Raising a lower bound one three-body moment at a time: one C–H σ bond and one C–N σ bond of the cation C1C2[NH2+]C12

The cation C₃H₆N⁺ (SMILES C1C2[NH2+]C12, with its heavy atoms numbered from the left). Bond lengths in Å: C2–N 1.47; C2–H7 1.07. We keep 4 electrons in 4 delocalized RHF/6-31G orbitals, named by their main parts, and freeze the other 26. Filled in the mean field: 1 = σ(C2–N) + σ(C2–H7), 2 = σ(C2–N) − σ(C2–H7). Empty: 3 = σ*(C2–N), 4 = σ*(C2–H7).

Let a_p and b_p remove an up and a down electron from orbital p, and E_pq = a_p†a_q + b_p†b_q. Then H = Σ h_pq E_pq + ½ Σ (pq|rs) (E_pq E_rs − δ_qr E_ps) is defined by these rounded integrals, with h_pq = h_qp and (pq|rs) = (qp|rs) = (rs|pq). Any others are set to zero. That can drop small repulsion integrals, apart from their mean field, which we add to h. With that and the rounding, this H is only a model of the active space. Energies are in millihartree.
h11 = −2557, h22 = −2347, h33 = −1735, h44 = −1404, h12 = 13, h13 = −166, h14 = −54, h23 = 37, h24 = 138, h34 = 26
(11|11) = 622, (11|22) = 477, (11|33) = 594, (11|44) = 434, (22|22) = 587, (22|33) = 488, (22|44) = 584, (33|33) = 611, (33|44) = 468, (44|44) = 642
(12|12) = 113, (13|13) = 137, (14|14) = 29, (23|23) = 64, (24|24) = 131, (34|34) = 53
(11|12) = 65, (11|13) = 22, (11|14) = 37, (11|23) = −65, (11|24) = −46, (11|34) = −33, (22|12) = −78, (22|13) = 45, (22|14) = 4, (22|23) = 33, (22|24) = −32, (22|34) = 22, (33|12) = 43, (33|13) = 48, (33|14) = 34, (33|23) = −45, (33|24) = −66, (33|34) = −37, (44|12) = −104, (44|13) = 72, (44|14) = −17, (44|23) = 65, (44|24) = −15, (44|34) = 40
(12|13) = −61, (12|14) = 14, (12|23) = −53, (12|24) = −8, (12|34) = −56, (13|14) = −2, (13|23) = 37, (13|24) = −55, (13|34) = 16, (14|23) = −29, (14|24) = −39, (14|34) = −12, (23|24) = 7, (23|34) = 17, (24|34) = 48

E₀ is the lowest energy of this finite-basis H for N↑ = 2 up and N↓ = 2 down electrons. Write u_p = a_p†a_p and d_p = b_p†b_p for the occupations. ⟨H⟩ is linear in the moments, the expectation values of normal-ordered products, which make up the reduced density matrices (RDMs). As H is real, we can take the state to be real, so that a product and its adjoint have the same moment. We also average every state over exchanging up and down, so that ⟨d1⟩ = ⟨u1⟩ and so on. Minimizing ⟨H⟩ over all values of the moments that meet a chosen set of necessary conditions is a semidefinite program, and gives a lower bound (the variational 2-RDM method, or bootstrap).

The N-representability conditions that we impose are:
- Sum rules: ⟨(N↑ − 2)X⟩ = ⟨(N↓ − 2)X⟩ = 0, where X is 1, a_p†a_q or b_p†b_q.
- Products of occupations have the moments of some probability distribution over determinants. Any other moment has the box bounds ±0.5.
- The square O†O has ⟨O†O⟩ ≥ 0 for every real combination O of the operators in a chosen basis, so that their moment matrix ⟨A†B⟩ is positive semidefinite. It has a block for each way of changing N↑ and N↓, up to exchanging them: a†a (with b†b and 1), a†b, aa, ba, a†a†, a†b†, a and a†. Complete blocks give the P (pair), Q (hole pair) and G (particle–hole) conditions.

This H is small enough to diagonalize, so we do that first. To make a trial state, we take the main kets of the exact lowest state, and optimize and round their amplitudes. This trial state, which we don't normalize, gives an upper bound. In its kets, pq creates the singlet pair a_p†b_q† + a_q†b_p†, and pp creates a_p†b_p†.
ψ = 200|11 22⟩ − 15|22 33⟩ − 14|11 44⟩ − 7|11 33⟩ + 5|12 33⟩ − 4|12 34⟩ − 4|12 44⟩ + 2|13 24⟩ − 2|22 44⟩ + 2|33 44⟩
Its energy is U ≈ −6946.606, and its correlation energy, counted from its first ket, is 30. The orbitals hold 1.98, 1.98, 0.02 and 0.01 electrons, each rounded separately. By the gap we mean U minus the lower bound, and by a gain or loss a rise or fall of the lower bound.

Let T be a product that moves one or two electrons, and let Π project on a pattern of occupations of some spin orbitals that T leaves alone, its spectators. The Cauchy–Schwarz inequality gives |⟨ΠT⟩| ≤ √(⟨ΠT†T⟩⟨ΠTT†⟩), which is the condition from a 2×2 moment matrix. For T = a1†a2, say, T†T = u2(1 − u1) and TT† = u1(1 − u2). So the right side has the probabilities of the determinants that ΠT acts on and leads to, and our distribution gives both. With one spectator for a T that moves two electrons, or two for a T that moves one, the left sides for all the patterns share a single new three-body moment z: the average of T times the spectators' occupations. Each confines z to an interval, and if the intervals don't meet, the minimizer is ruled out.

We start with these operators in the basis:
Complete blocks: a†a, a†b
We also impose all these inequalities whose left sides have only one- and two-body moments: those with no spectator, and with one for a T that moves one electron, leaving out any whose ΠT vanishes on every determinant. The bound is then −6952.38.

At each step we add one three-body moment with its inequalities. A candidate's conflict is the highest lower end of its intervals minus the lowest upper end, which is never positive in a true state. We work it out for every new moment whose patterns can all occur. Where it is positive, we shortlist the moments with the largest conflicts, the best by a cheap score that uses ψ, and a few at random. We try each candidate by solving again, and keep the best. Those that we show or work through are picked afterwards: the winner, and a random sample of the others. Choices are made before rounding, and ties or very near ties are broken arbitrarily. Gains, losses and computed bounds follow from the rounded gaps, so a very small gain or loss shows as zero. Moments, matrix entries, weights and other diagnostics are each rounded from unrounded values, so they can disagree in the last digits, or show as zero when small. Numbers are computed in floating point unless they are called proved. Proved bounds are rounded outwards, and the windows between them come from the printed numbers, as do percentages. By the minimizer we mean the optimal moments, taken near their analytic centre if they aren't unique.

Step 1. The gap is 5.77. We try 14 candidates, and show 8.
The minimizer's likeliest determinants, leaving out mirror images, have these probabilities (and in ψ): u1u2d1d2 0.99 (0.98), u3u4d3d4 0.0087 (0.0001), u2u3d2d3 0.0008 (0.0055), u1u4d1d4 0.0003 (0.0048), u1u3d1d3 0.0002 (0.0012).
(a) Take T = a1†b1†b4a4 and z = ⟨u3T⟩. The minimizer has ⟨T⟩ = −0.089 (−0.01 in ψ; coefficient 58 in ⟨H⟩, counting every term with this moment).
For u3 = 1, |z| ≤ √(0.0087 × 0.00024) = 0.001.
For u3 = 0, |⟨T⟩ − z| ≤ √(0.000041 × 0.99) = 0.006, so −0.095 ≤ z ≤ −0.083.
The conflict is 0.082, and adding z gains 1.26.
(b) Take T = a2†b2†b3a3 and z = ⟨u1T⟩. The minimizer has ⟨T⟩ = −0.093 (−0.03 in ψ; coefficient 128 in ⟨H⟩).
For u1 = 1, |z| ≤ √(0.00021 × 0.99) = 0.014.
For u1 = 0, |⟨T⟩ − z| ≤ √(0.0087 × 0.000051) = 0.001, so −0.094 ≤ z ≤ −0.092.
The conflict is 0.078, and adding z gains 2.97.
Other candidates:
T | spectators | conflict | gain
a1†a3 | d2, d3 | 0.00069 | 0.00
a1†a4 | u2, d4 | 0.00089 | 0.01
a1†b1†b3a3 | u4 | 0.067 | 2.95
a1†b1†b4a4 | u2 | 0.081 | 1.26
a2†b2†b4a4 | u1 | 0.075 | 2.57
a2†b2†b4a4 | u3 | 0.075 | 2.57
We keep T = a2†b2†b3a3 with spectator u1.

Step 2. The gap is 2.796. We try 14 candidates, and show 11.
(a) Take T = a1†b1†b4a4 and z = ⟨u2T⟩. The minimizer has ⟨T⟩ = −0.041 (−0.010 in ψ; coefficient 58 in ⟨H⟩).
For u2 = 1, |z| ≤ √(0.00012 × 0.98) = 0.011.
For u2 = 0, |⟨T⟩ − z| ≤ √(0.0017 × 0.0021) = 0.002, so −0.043 ≤ z ≤ −0.039.
The conflict is 0.028, and adding z gains 0.250.
(b) Take T = a2†b2†b4a4 and z = ⟨u3T⟩. The minimizer has ⟨T⟩ = −0.0756 (−0.070 in ψ; coefficient 262 in ⟨H⟩).
For u3 = 1, |z| ≤ √(0.00165 × 0.0060) = 0.0031.
For u3 = 0, |⟨T⟩ − z| ≤ √(0.004134 × 0.984) = 0.0638, so −0.1394 ≤ z ≤ −0.0118.
The conflict is 0.0087, and adding z gains 0.162.
Other candidates:
T | spectators | conflict | gain
a2†a3 | d1, d2 | 0.0043 | 0.012
a2†a3 | d1, d3 | 0.0043 | 0.006
a2†a3 | d3, d4 | 0.0043 | 0.005
a1†b1†b3a3 | u2 | 0.0063 | 0.189
a1†b1†b3a3 | u4 | 0.0063 | 0.189
a1†b1†b4a4 | u3 | 0.028 | 0.250
a1†b2†b3a3 | u2 | 0.011 | 0.085
a1†b2†b3a3 | u4 | 0.011 | 0.085
a2†b2†b4a4 | u1 | 0.0087 | 0.162
We keep T = a1†b1†b4a4 with spectator u2.

Step 3. The gap is 2.546. We try 15 candidates, and show 10.
Take T = a1†b2†b4a4 and z = ⟨d1T⟩. The minimizer has ⟨T⟩ = 0.0221 (0.0199 in ψ; coefficient −156 in ⟨H⟩).
For d1 = 1, |z| ≤ √(0.0000324 × 0.98) = 0.0056.
For d1 = 0, |⟨T⟩ − z| ≤ √(0.0010 × 0) = 0.0000, so 0.0221 ≤ z ≤ 0.0221.
The conflict is 0.0165, and adding z gains 0.157.
Other candidates:
T | spectators | conflict | gain
a1†a3 | d1, d2 | 0.0026 | 0.002
a2†a3 | d1, d2 | 0.0038 | 0.005
a2†a3 | d3, d4 | 0.0038 | 0.005
a1†b1†b3a3 | u4 | 0.0031 | 0.109
a1†b2†b3a3 | u2 | 0.010 | 0.080
a1†b2†b3a3 | u4 | 0.010 | 0.080
a1†b2†b4a4 | u2 | 0.0070 | 0.044
a1†b2†b4a4 | d3 | 0.016 | 0.157
a1†b4†b3a2 | d1 | 0.00077 | 0.043
We keep T = a1†b2†b4a4 with spectator d1.

Step 4. The gap is 2.389. We try 15 candidates, and show 8.
The minimizer's likeliest determinants, leaving out mirror images, have these probabilities (and in ψ): u1u2d1d2 0.98 (0.98), u2u3d2d3 0.0064 (0.0055), u1u4d1d4 0.0044 (0.0048), u1u3d1d3 0.0018 (0.0012), u3u4d3d4 0.0005 (0.0001), u1u3d3d4 0.0004 (0.0000), u1u4d2d3 0.0003 (0.0009).
(a) Take T = a1†a2 and z = ⟨d2d3T⟩. The minimizer has ⟨T⟩ = −0.00045 (−0.0011 in ψ; coefficient 52 in ⟨H⟩), ⟨d2T⟩ = −0.00060 (−0.0016 in ψ; coefficient −312 in ⟨H⟩) and ⟨d3T⟩ = −0.00230 (−0.0027 in ψ; coefficient 172 in ⟨H⟩).
For d2 = 1 and d3 = 1, |z| ≤ √(0.00644 × 0.000314) = 0.00142.
For d2 = 1 and d3 = 0, |⟨d2T⟩ − z| ≤ √(0.000182 × 0.00029) = 0.00023, so −0.00083 ≤ z ≤ −0.00037.
For d2 = 0 and d3 = 1, |⟨d3T⟩ − z| ≤ √(0.000375 × 0.00246) = 0.00096, so −0.00326 ≤ z ≤ −0.00134.
For d2 = 0 and d3 = 0, |⟨T⟩ − ⟨d2T⟩ − ⟨d3T⟩ + z| ≤ √(0.000542 × 0.00444) = 0.00155, so −0.00400 ≤ z ≤ −0.00090.
The conflict is 0.00051, and adding z gains 0.022.
(b) Take T = a2†b2†b4a4 and z = ⟨u1T⟩. The minimizer has ⟨T⟩ = −0.0733 (−0.070 in ψ; coefficient 262 in ⟨H⟩).
For u1 = 1, |z| ≤ √(0.004681 × 0.984) = 0.0679.
For u1 = 0, |⟨T⟩ − z| ≤ √(0.00075 × 0.0064) = 0.0022, so −0.0755 ≤ z ≤ −0.0711.
The conflict is 0.0032, and adding z gains 0.059.
Other candidates:
T | spectators | conflict | gain
a1†a3 | d1, d2 | 0.0076 | 0.019
a1†a3 | d3, d4 | 0.0076 | 0.019
a1†b2†b3a3 | u2 | 0.0037 | 0.018
a1†b2†b3a3 | u4 | 0.0037 | 0.018
a1†b2†b3a4 | u2 | 0.0015 | 0.003
a1†b2†b4a4 | u3 | 0.0024 | 0.008
We keep T = a2†b2†b4a4 with spectator u1.

Step 5. The gap is 2.330. We try 14 candidates, and show 7.
(a) Take T = a1†a4 and z = ⟨d1d2T⟩. The minimizer has ⟨T⟩ = −0.0048 (0.000 in ψ; coefficient −216 in ⟨H⟩), ⟨d1T⟩ = −0.0049 (0.000 in ψ; coefficient 148 in ⟨H⟩) and ⟨d2T⟩ = −0.0047 (0.000 in ψ; coefficient 16 in ⟨H⟩).
For d1 = 1 and d2 = 1, |z| ≤ √(0 × 0.98) = 0.0000.
For d1 = 1 and d2 = 0, |⟨d1T⟩ − z| ≤ √(0.00076 × 0.0021) = 0.0013, so −0.0062 ≤ z ≤ −0.0036.
For d1 = 0 and d2 = 1, |⟨d2T⟩ − z| ≤ √(0.00052 × 0.00012) = 0.0002, so −0.0049 ≤ z ≤ −0.0045.
For d1 = 0 and d2 = 0, |⟨T⟩ − ⟨d1T⟩ − ⟨d2T⟩ + z| ≤ √(0.00043 × 0.00011) = 0.0002, so −0.0050 ≤ z ≤ −0.0046.
The conflict is 0.0046, and adding z gains 0.009.
(b) Take T = a1†b2†b4a4 and z = ⟨u2T⟩. The minimizer has ⟨T⟩ = 0.0228 (0.0199 in ψ; coefficient −156 in ⟨H⟩).
For u2 = 1, |z| ≤ √(0.000247 × 0.983) = 0.0156.
For u2 = 0, |⟨T⟩ − z| ≤ √(0.00071 × 0.0000022) = 0.0000, so 0.0228 ≤ z ≤ 0.0228.
The conflict is 0.0072, and adding z gains 0.067.
Other candidates:
T | spectators | conflict | gain
a1†a2 | u4, d1 | 0.00062 | 0.058
a2†a3 | d1, d2 | 0.0082 | 0.024
a1†b2†b3a3 | d1 | 0.0058 | 0.017
a1†b2†b3a4 | u3 | 0.0046 | 0.021
a1†b2†b4a4 | u3 | 0.0071 | 0.067
We keep T = a1†b2†b4a4 with spectator u2.

Step 6. The gap is 2.263. We try 15 candidates, and show 8.
(a) Take T = a1†b2†b3a3 and z = ⟨d1T⟩. The minimizer has ⟨T⟩ = −0.01636 (−0.025 in ψ; coefficient 148 in ⟨H⟩).
For d1 = 1, |z| ≤ √(0.0002483 × 0.9830) = 0.01562.
For d1 = 0, |⟨T⟩ − z| ≤ √(0.000355 × 0.00038) = 0.00037, so −0.01673 ≤ z ≤ −0.01599.
The conflict is 0.00037, and adding z gains 0.000.
(b) Take T = a1†b4†b2a3 and z = ⟨u4T⟩. The minimizer has ⟨T⟩ = −0.00152 (−0.00143 in ψ; coefficient −220 in ⟨H⟩).
For u4 = 1, |z| ≤ √(0.000118 × 0.00510) = 0.00078.
For u4 = 0, |⟨T⟩ − z| ≤ √(0.0068 × 0) = 0.00000, so −0.00152 ≤ z ≤ −0.00152.
The conflict is 0.00074, and adding z gains 0.043.
Other candidates:
T | spectators | conflict | gain
a1†a3 | d1, d2 | 0.0081 | 0.029
a1†a4 | d1, d2 | 0.0049 | 0.011
a2†a3 | d3, d4 | 0.0075 | 0.019
a1†b2†b3a4 | d1 | 0.0030 | 0.025
a1†b2†b3a4 | d4 | 0.0030 | 0.025
a1†b2†b4a3 | u2 | 0.0032 | 0.035
We keep T = a1†b4†b2a3 with spectator u4.

Step 7. The gap is 2.220. We try 14 candidates, and show 11.
The minimizer's likeliest determinants, leaving out mirror images, have these probabilities (and in ψ): u1u2d1d2 0.98 (0.98), u2u3d2d3 0.0069 (0.0055), u1u4d1d4 0.0050 (0.0048), u1u3d1d3 0.0021 (0.0012), u1u4d2d4 0.0004 (0.0004), u3u4d3d4 0.0003 (0.0001), u1u4d2d3 0.0003 (0.0009).
(a) Take T = a1†a3 and z = ⟨d3d4T⟩. The minimizer has ⟨T⟩ = 0.0068 (0.000 in ψ; coefficient −664 in ⟨H⟩), ⟨d3T⟩ = −0.0009 (0.0000 in ψ; coefficient 192 in ⟨H⟩) and ⟨d4T⟩ = 0.0002 (0.00000 in ψ; coefficient 288 in ⟨H⟩).
For d3 = 1 and d4 = 1, |z| ≤ √(0.00044 × 0.00016) = 0.0003.
For d3 = 1 and d4 = 0, |⟨d3T⟩ − z| ≤ √(0.0071 × 0.00029) = 0.0014, so −0.0023 ≤ z ≤ 0.0005.
For d3 = 0 and d4 = 1, |⟨d4T⟩ − z| ≤ √(0.00061 × 0.0054) = 0.0018, so −0.0016 ≤ z ≤ 0.0020.
For d3 = 0 and d4 = 0, |⟨T⟩ − ⟨d3T⟩ − ⟨d4T⟩ + z| ≤ √(0 × 0.98) = 0.0000, so −0.0075 ≤ z ≤ −0.0075.
The conflict is 0.0072, and adding z gains 0.012.
(b) Take T = a2†a3 and z = ⟨d3d4T⟩. The minimizer has ⟨T⟩ = 0.0075 (0.000 in ψ; coefficient 148 in ⟨H⟩), ⟨d3T⟩ = −0.0004 (0.0000 in ψ; coefficient −180 in ⟨H⟩) and ⟨d4T⟩ = −0.0003 (0.00000 in ψ; coefficient 260 in ⟨H⟩).
For d3 = 1 and d4 = 1, |z| ≤ √(0.00042 × 0.00016) = 0.0003.
For d3 = 1 and d4 = 0, |⟨d3T⟩ − z| ≤ √(0.0024 × 0.000041) = 0.0003, so −0.0007 ≤ z ≤ −0.0001.
For d3 = 0 and d4 = 1, |⟨d4T⟩ − z| ≤ √(0.00035 × 0.00051) = 0.0004, so −0.0007 ≤ z ≤ 0.0001.
For d3 = 0 and d4 = 0, |⟨T⟩ − ⟨d3T⟩ − ⟨d4T⟩ + z| ≤ √(0 × 0.98) = 0.0000, so −0.0082 ≤ z ≤ −0.0082.
The conflict is 0.0079, and adding z gains 0.011.
Other candidates:
T | spectators | conflict | gain
a1†a3 | d1, d2 | 0.0073 | 0.012
a1†a4 | d1, d2 | 0.0047 | 0.003
a2†a3 | d1, d2 | 0.0080 | 0.012
a1†b2†b3a3 | u4 | 0.0026 | 0.006
a1†b2†b3a4 | d1 | 0.0051 | 0.046
a1†b2†b4a3 | u2 | 0.0041 | 0.043
a1†b2†b4a3 | u4 | 0.0041 | 0.043
a1†b2†b4a3 | d1 | 0.0032 | 0.036
a1†b2†b4a3 | d3 | 0.0032 | 0.036
We keep T = a1†b2†b3a4 with spectator d1.

Step 8. The gap is 2.174. We try 13 candidates, and show 9.
(a) Take T = a1†a3 and z = ⟨d3d4T⟩. The minimizer has ⟨T⟩ = 0.0070 (0.000 in ψ; coefficient −664 in ⟨H⟩), ⟨d3T⟩ = −0.0009 (0.0000 in ψ; coefficient 192 in ⟨H⟩) and ⟨d4T⟩ = 0.0002 (0.00000 in ψ; coefficient 288 in ⟨H⟩).
For d3 = 1 and d4 = 1, |z| ≤ √(0.00027 × 0.00016) = 0.0002.
For d3 = 1 and d4 = 0, |⟨d3T⟩ − z| ≤ √(0.0072 × 0.00034) = 0.0016, so −0.0025 ≤ z ≤ 0.0007.
For d3 = 0 and d4 = 1, |⟨d4T⟩ − z| ≤ √(0.00066 × 0.0054) = 0.0019, so −0.0017 ≤ z ≤ 0.0021.
For d3 = 0 and d4 = 0, |⟨T⟩ − ⟨d3T⟩ − ⟨d4T⟩ + z| ≤ √(0.0000036 × 0.98) = 0.0019, so −0.0096 ≤ z ≤ −0.0058.
The conflict is 0.0056, and adding z gains 0.009.
(b) Take T = a1†b2†b4a3 and z = ⟨u4T⟩. The minimizer has ⟨T⟩ = 0.0248 (0.030 in ψ; coefficient −220 in ⟨H⟩).
For u4 = 1, |z| ≤ √(0.00030 × 0.00038) = 0.0003.
For u4 = 0, |⟨T⟩ − z| ≤ √(0.000462 × 0.983) = 0.0213, so 0.0035 ≤ z ≤ 0.0461.
The conflict is 0.0032, and adding z gains 0.025.
Other candidates:
T | spectators | conflict | gain
a1†a2 | d2, d4 | 0.0016 | 0.167
a1†a4 | d1, d2 | 0.0033 | 0.001
a2†a3 | d3, d4 | 0.0058 | 0.006
a1†b2†b3a3 | u2 | 0.0026 | 0.006
a1†b2†b3a3 | u4 | 0.0026 | 0.006
a1†b2†b4a3 | u2 | 0.0032 | 0.025
a1†b2†b4a3 | d3 | 0.0024 | 0.023
We keep T = a1†a2 with spectators d2 and d4.

Step 9. The gap is 2.007. We try 13 candidates, and show 9.
(a) Take T = a1†b2†b4a3 and z = ⟨u4T⟩. The minimizer has ⟨T⟩ = 0.0245 (0.030 in ψ; coefficient −220 in ⟨H⟩).
For u4 = 1, |z| ≤ √(0.00034 × 0.00033) = 0.0003.
For u4 = 0, |⟨T⟩ − z| ≤ √(0.000439 × 0.983) = 0.0208, so 0.0037 ≤ z ≤ 0.0453.
The conflict is 0.0034, and adding z gains 0.028.
(b) Take T = a1†b2†b4a3 and z = ⟨d1T⟩. The minimizer has ⟨T⟩ = 0.0245 (0.030 in ψ; coefficient −220 in ⟨H⟩).
For d1 = 1, |z| ≤ √(0.000458 × 0.983) = 0.0212.
For d1 = 0, |⟨T⟩ − z| ≤ √(0.00033 × 0.00033) = 0.0003, so 0.0242 ≤ z ≤ 0.0248.
The conflict is 0.0030, and adding z gains 0.032.
Other candidates:
T | spectators | conflict | gain
a1†a3 | d1, d2 | 0.0012 | 0.002
a1†a3 | d1, d3 | 0.00023 | 0.028
a1†a3 | d3, d4 | 0.0012 | 0.002
a2†a3 | d1, d2 | 0.0023 | 0.005
a1†b1†b3a3 | u2 | 0.00091 | 0.030
a1†b2†b3a4 | u2 | 0.0025 | 0.011
a1†b2†b4a3 | u2 | 0.0034 | 0.028
We keep T = a1†b2†b4a3 with spectator d1.

Step 10. The gap is 1.975. We try 13 candidates, and show 8.
The minimizer's likeliest determinants, leaving out mirror images, have these probabilities (and in ψ): u1u2d1d2 0.98 (0.98), u2u3d2d3 0.0063 (0.0055), u1u4d1d4 0.0050 (0.0048), u1u3d1d3 0.0019 (0.0012), u1u4d2d3 0.0004 (0.0009), u1u4d2d4 0.0003 (0.0004), u1u3d2d3 0.0002 (0.0006).
(a) Take T = a1†a3 and z = ⟨u2d3T⟩. The minimizer has ⟨T⟩ = 0.00796 (0.000 in ψ; coefficient −664 in ⟨H⟩), ⟨u2T⟩ = 0.00784 (0.000 in ψ; coefficient 392 in ⟨H⟩) and ⟨d3T⟩ = −0.00103 (0.0000 in ψ; coefficient 192 in ⟨H⟩).
For u2 = 1 and d3 = 1, |z| ≤ √(0.0067 × 0) = 0.00000.
For u2 = 1 and d3 = 0, |⟨u2T⟩ − z| ≤ √(0.0003893 × 0.9831) = 0.01956, so −0.01172 ≤ z ≤ 0.02740.
For u2 = 0 and d3 = 1, |⟨d3T⟩ − z| ≤ √(0.000433 × 0.00058) = 0.00050, so −0.00153 ≤ z ≤ −0.00053.
For u2 = 0 and d3 = 0, |⟨T⟩ − ⟨u2T⟩ − ⟨d3T⟩ + z| ≤ √(0.000380 × 0.00533) = 0.00142, so −0.00257 ≤ z ≤ 0.00027.
The conflict is 0.00053, and adding z gains 0.007.
(b) Take T = a1†a4 and z = ⟨d1d2T⟩. The minimizer has ⟨T⟩ = −0.0052 (0.000 in ψ; coefficient −216 in ⟨H⟩), ⟨d1T⟩ = −0.0052 (0.000 in ψ; coefficient 148 in ⟨H⟩) and ⟨d2T⟩ = −0.0053 (0.000 in ψ; coefficient 16 in ⟨H⟩).
For d1 = 1 and d2 = 1, |z| ≤ √(0 × 0.98) = 0.0000.
For d1 = 1 and d2 = 0, |⟨d1T⟩ − z| ≤ √(0.00078 × 0.0019) = 0.0012, so −0.0064 ≤ z ≤ −0.0040.
For d1 = 0 and d2 = 1, |⟨d2T⟩ − z| ≤ √(0.00040 × 0.00041) = 0.0004, so −0.0057 ≤ z ≤ −0.0049.
For d1 = 0 and d2 = 0, |⟨T⟩ − ⟨d1T⟩ − ⟨d2T⟩ + z| ≤ √(0.00033 × 0.00014) = 0.0002, so −0.0055 ≤ z ≤ −0.0051.
The conflict is 0.0051, and adding z gains 0.002.
Other candidates:
T | spectators | conflict | gain
a1†a3 | d1, d2 | 0.0084 | 0.021
a1†a4 | d3, d4 | 0.0050 | 0.002
a2†a3 | d3, d4 | 0.0086 | 0.010
a1†b2†b4a3 | u2 | 0.00085 | 0.004
a1†b4†b3a2 | u3 | 0.00064 | 0.083
a1†b4†b3a2 | u4 | 0.00064 | 0.083
We keep T = a1†b4†b3a2 with spectator u3.

Step 11. The gap is 1.892. We try 12 candidates, and show 8.
(a) Take T = a1†b1†b3a3 and z = ⟨u2T⟩. The minimizer has ⟨T⟩ = −0.08078 (−0.074 in ψ; coefficient 274 in ⟨H⟩).
For u2 = 1, |z| ≤ √(0.006273 × 0.9830) = 0.07853.
For u2 = 0, |⟨T⟩ − z| ≤ √(0.000331 × 0.00493) = 0.00128, so −0.08206 ≤ z ≤ −0.07950.
The conflict is 0.00097, and adding z gains 0.030.
(b) Take T = a1†b2†b3a3 and z = ⟨d1T⟩. The minimizer has ⟨T⟩ = −0.0196 (−0.025 in ψ; coefficient 148 in ⟨H⟩).
For d1 = 1, |z| ≤ √(0.000282 × 0.983) = 0.0166.
For d1 = 0, |⟨T⟩ − z| ≤ √(0.00033 × 0.00026) = 0.0003, so −0.0199 ≤ z ≤ −0.0193.
The conflict is 0.0027, and adding z gains 0.015.
Other candidates:
T | spectators | conflict | gain
a1†a3 | d1, d2 | 0.0023 | 0.002
a1†a3 | d2, d4 | 0.00026 | 0.024
a1†a3 | d3, d4 | 0.0023 | 0.002
a1†a4 | d1, d2 | 0.00076 | 0.000
a2†a3 | d1, d2 | 0.0058 | 0.026
a2†a3 | d3, d4 | 0.0058 | 0.013
We keep T = a1†b1†b3a3 with spectator u2.

Step 12. The gap is 1.862. We try 14 candidates, and show 9.
(a) Take T = a2†a3 and z = ⟨d3d4T⟩. The minimizer has ⟨T⟩ = 0.0089 (0.000 in ψ; coefficient 148 in ⟨H⟩), ⟨d3T⟩ = −0.0004 (0.0000 in ψ; coefficient −180 in ⟨H⟩) and ⟨d4T⟩ = −0.0004 (0.0000 in ψ; coefficient 260 in ⟨H⟩).
For d3 = 1 and d4 = 1, |z| ≤ √(0.00024 × 0.00019) = 0.0002.
For d3 = 1 and d4 = 0, |⟨d3T⟩ − z| ≤ √(0.0024 × 0.00028) = 0.0008, so −0.0012 ≤ z ≤ 0.0004.
For d3 = 0 and d4 = 1, |⟨d4T⟩ − z| ≤ √(0.00060 × 0.00038) = 0.0005, so −0.0009 ≤ z ≤ 0.0001.
For d3 = 0 and d4 = 0, |⟨T⟩ − ⟨d3T⟩ − ⟨d4T⟩ + z| ≤ √(0.0000311 × 0.98) = 0.0055, so −0.0152 ≤ z ≤ −0.0042.
The conflict is 0.0040, and adding z gains 0.006.
(b) Take T = a1†b2†b3a3 and z = ⟨d1T⟩. The minimizer has ⟨T⟩ = −0.0198 (−0.025 in ψ; coefficient 148 in ⟨H⟩).
For d1 = 1, |z| ≤ √(0.000219 × 0.983) = 0.0147.
For d1 = 0, |⟨T⟩ − z| ≤ √(0.00032 × 0.00031) = 0.0003, so −0.0201 ≤ z ≤ −0.0195.
The conflict is 0.0048, and adding z gains 0.035.
Other candidates:
T | spectators | conflict | gain
a1†a3 | d1, d2 | 0.0020 | 0.002
a1†a3 | d1, d3 | 0.00024 | 0.014
a2†a3 | d1, d2 | 0.0040 | 0.013
a1†b1†b3a2 | u3 | 0.00026 | 0.000
a1†b2†b3a3 | d4 | 0.0048 | 0.035
a1†b2†b4a3 | u2 | 0.00044 | 0.000
a1†b2†b4a3 | u4 | 0.00044 | 0.000
We keep T = a1†b2†b3a3 with spectator d1.

With 12 three-body moments, the bound is −6948.433 and the gap is 1.827. We stop here to keep the program small. This is what each of the earlier moments is now worth:
T | spectators | gain when added | loss if removed now
a2†b2†b3a3 | u1 | 2.97 | 0.022
a1†b1†b4a4 | u2 | 0.250 | 0.155
a1†b2†b4a4 | d1 | 0.157 | 0.009
a2†b2†b4a4 | u1 | 0.059 | 0.075
a1†b2†b4a4 | u2 | 0.067 | 0.270
a1†b4†b2a3 | u4 | 0.043 | 0.088
a1†b2†b3a4 | d1 | 0.046 | 0.005
a1†a2 | d2, d4 | 0.167 | 0.110
a1†b2†b4a3 | d1 | 0.032 | 0.010
a1†b4†b3a2 | u3 | 0.083 | 0.114
a1†b1†b3a3 | u2 | 0.030 | 0.050
Adding all the 228 other such moments whose patterns can all occur would leave a gap of 1.725.
For comparison, complete P, Q and G conditions with our distribution over determinants but none of these inequalities would leave a gap of 1.355. Adding the T1 and T2 conditions as well, ⟨O†O + OO†⟩ ≥ 0 for every cubic O, would leave 0.392.

The sum-of-squares certificate for the conditions that we chose, rounded to rational numbers and verified in exact arithmetic, proves E₀ ≥ −6948.433.

With the trial state, we have proved −6948.433 ≤ E₀ ≤ −6946.605, a window of 1.828, or 6.1% of ψ's correlation energy. Our earlier diagonalization gave E₀ ≈ −6946.998, so the lower bound is off by 1.435 and the upper by 0.393.